Two coupled potential curves

(a) A particle on the line with two internal states has H = −d²/dx² + [[V₁, C], [C, V₂]] (ħ²/2m = 1), with V₁ = x² + 2x, V₂ = 9x² + 2 and C = 5. Enclose its lowest energy E₀.
(b) As in (a), with V₁ = x² + 4x.

Bounds are rounded outwards (lower ones down, upper ones up). Gaps and percentages come from the rounded numbers as printed.

(a) Each channel obeys −d²/dx² ≥ W′ − W² with a W of its own. So with Uᵢ = Vᵢ + Wᵢ′ − Wᵢ², H ≥ E if U₁ > E and (U₁ − E)(U₂ − E) ≥ C² everywhere.

The uncoupled oscillators' W₁ = x + 1 and W₂ = 3x give the constants 0 and 5, so E₀ ≥ 5/2 − √((5/2)² + 25) = 5/2 − 5√5/2 > −3.10.

Take W₁ = 5x/6 + 1/3 and W₂ = 17x/6 + 1/2, and E = −11/4. Then
  U₁ − E = 11x²/36 + 13x/9 + 125/36 = (11/36)(x + 26/11)² + 233/132
  U₂ − E = 35x²/36 − 17x/6 + 22/3
  (U₁ − E)(U₂ − E) − C² = 385x⁴/1296 + 349x³/648 + 1975x²/1296 + 163x/216 + 25/54 = (385/1296)x²(x + 349/385)² + (26569/86400)(x + 200/163)² + 718723x²/739200
so E₀ ≥ −11/4 = −2.75.

Upper bound. Put exp(−a(x − bᵢ)²/2) in channel i, with overlap exp(−a(b₁ − b₂)²/4). For a = 3/2, b₁ = −1/2 and b₂ = −1/4, the channels' energies are 3/4 + 1/3 − 3/4 = 1/3 and 3/4 + 3 + 41/16 = 101/16, and their coupling is 5e^(−3/128). So E₀ ≤ 319/96 − √((287/96)² + 25e^(−3/64)) < −2.40.

So −2.75 ≤ E₀ ≤ −2.40, a gap of 21% of the height above the lower adiabatic curve's minimum (1.65). Numerically (uncertified) E₀ ≈ −2.535. On the same scale the lower bounds −3.10 and −2.75 miss it by 34% and 13%, and the upper by 8.2%.

(b) The uncoupled oscillators' W₁ = x + 2 and W₂ = 3x give the constants −3 and 5, so E₀ ≥ 1 − √(4² + 25) = 1 − √41 > −5.404.

Take W₁ = W₂ = 2x/3 + 5/6, and E = −13/3. Then
  U₁ − E = 5x²/9 + 26x/9 + 155/36 = (5/9)(x + 13/5)² + 11/20
  U₂ − E = 77x²/9 − 10x/9 + 227/36
  (U₁ − E)(U₂ − E) − C² = 385x⁴/81 + 1952x³/81 + 2005x²/54 + 1088x/81 + 2785/1296 = (385/81)(x² + 976x/385 + 11/20)² + (1/90)(x + 8)² + 207x²/154
so E₀ ≥ −13/3 > −4.334.

Take W₁ = 2x/3 + 1 and W₂ = 5x/3 + 1, and E = −33/8. Then
  U₁ − E = 5x²/9 + 8x/3 + 91/24 = (5/9)(x + 12/5)² + 71/120
  U₂ − E = 56x²/9 − 10x/3 + 163/24
  (U₁ − E)(U₂ − E) − C² = 280x⁴/81 + 398x³/27 + 3991x²/216 + 197x/36 + 433/576 = (280/81)(x² + 597x/280 + 3/8)² + (4/1377)(x − 153/16)² + 32131x²/192780
so E₀ ≥ −33/8 = −4.125.

For a = 1, b₁ = −3/2 and b₂ = −3/4, the channels' energies are 1/2 + 1/2 − 15/4 = −11/4 and 1/2 + 9/2 + 113/16 = 193/16, and their coupling is 5e^(−9/64). So E₀ ≤ 149/32 − √((237/32)² + 25e^(−9/32)) < −3.929.

So −4.125 ≤ E₀ ≤ −3.929, a gap of 28% of the height above the lower adiabatic curve's minimum (0.707). Numerically (uncertified) E₀ ≈ −3.9739. On the same scale the lower bounds −5.404, −4.334 and −4.125 miss it by 202%, 51% and 21%, and the upper by 6.4%.